Torsional levels of 2,3-difluoro-1,3-butadiene

Let φ be the C–C–C–C dihedral angle of 2,3-difluoro-1,3-butadiene (SMILES C=C(F)C(=C)F). In cm⁻¹, on 2π-periodic functions,

H = −F d²/dφ² + V, F = 0.711, V = 1459 + 303 cos φ − 685 cos 2φ + 519 cos 3φ + 72 cos 4φ + 24 cos 5φ.

V was fitted to MP2/def2-TZVP energies along a relaxed scan (rms error 20 cm⁻¹), and F to the inverse reduced moment of inertia; the rounded numbers define H. Let E₀ < E₁ < … be the levels whose states are even in φ. Bound the ground level E₀ and the spacings above it, and find what they prove about the shape of 2,3-difluoro-1,3-butadiene. All claims are about this model, not about experiment.

Bounds, including derived ones, the tabulated min U and any figure marked "at least", are rounded outwards (lower ones down, upper ones up). Percentages come from the printed numbers.

Between 0° and 180°, V peaks at 0° (1692.0) and 103° (2355.8). The well at 43° has V = 1215.191 and V″ = 4561.99, so its harmonic quantum is √(2·0.711·4561.99) = 80.543 and its harmonic ground level 1255.463. The well at 180° has V = 0.000 and V″ = 7162.00, so its harmonic quantum is √(2·0.711·7162.00) = 100.918 and its harmonic ground level 50.459.

For any S(φ), Barta's inequality with exp S gives E₀ ≥ min U, where U = V − 0.711(S″ + S′²). A cosine series S makes U a polynomial in cos φ, whose minimum is checked by Sturm's theorem.

S = −50 cos φ gives U ≈ 570.3 + 267.5 cos φ + 203.8 cos 2φ + 519.0 cos 3φ + 72.0 cos 4φ + 24.0 cos 5φ, with the minima 53.9 at 63° and 35.5 at 180°.

S = −52.902705 cos φ + 4.407362 cos 2φ gives a U with the minima 50.148358 at 172° and 50.148361 at 180°.

cosines in S | best min U found | distance to the upper bound 50.148598, relative to the zero-point energy 50.1 | time
1 | 35.5 | 29% | 70 ms
2 | 50.14835 | 0.00050% | 100 ms

Excited levels need another argument. Keep cos mφ for m ≤ M. Within the omitted waves H ≥ 0.711m², and only the first 5 of them couple back, so a finite matrix bounds every level from below. That floor passes E₇ only from m ≈ √(1255/0.711) = 42.0. The upper ends are Ritz values, and the results after this table use M = 72. Rows that would repeat the one above are left out.

M | E₀ | E₇ | time
16 | [−103, 53] | [366, 1514] | 10 ms
24 | [49.83, 50.19] | [597, 1404] | 20 ms
32 | [50.14842, 50.14869] | [886, 1333] | 30 ms
40 | [50.148597, 50.148598] | [1179, 1255] | 40 ms
48 | [50.148597, 50.148598] | [1254.840431, 1254.840432] | 40 ms

In this table Barta's bound with 2 cosines is passed at M = 32. The lowest harmonic level, 50.459, is too high by at least 0.31.

With E₁ in [248.2317, 248.2318], the spacing E₁ − E₀ is 198.08 to 198.09. The same truncation works in the other sector, where the bounds are subtracted before rounding. Among sin mφ, the lowest level is 99.671 to 99.672 above E₀. E₀ is about 1641.9 below the lowest peak, at 0°.

Which levels belong to the well at 43°? A Ritz vector's residual, over the certified distance to the neighbouring levels, bounds the error in any probability (Davis–Kahan), here by 3×10⁻⁷. The weights from 0° to 103°, with its symmetric images, are:

level | energy | weight
E₀ | [50.148597, 50.148598] | ≤ 0.001
E₁ | [248.2317, 248.2318] | ≤ 0.001
E₂ | [441.2146, 441.2147] | ≤ 0.001
E₃ | [628.9614, 628.9615] | ≤ 0.001
E₄ | [811.3169, 811.3170] | ≤ 0.001
E₅ | [988.1016, 988.1017] | ≤ 0.001
E₆ | [1159.1058, 1159.1059] | ≤ 0.001
E₇ | [1254.840431, 1254.840432] | ≥ 0.999

So E₇ is the first of these levels to lie mostly in that range, and it is below the well's rim, 2355.8. That conformer of 2,3-difluoro-1,3-butadiene is 1204.6 to 1204.7 cm⁻¹ above the ground level. Against the well at 180°, the minima alone would say 1215.19, and the harmonic levels 1205.00.

Gaps and ratios use the printed bounds unless stated. Intermediate decimals and uncertified values are each rounded from full precision.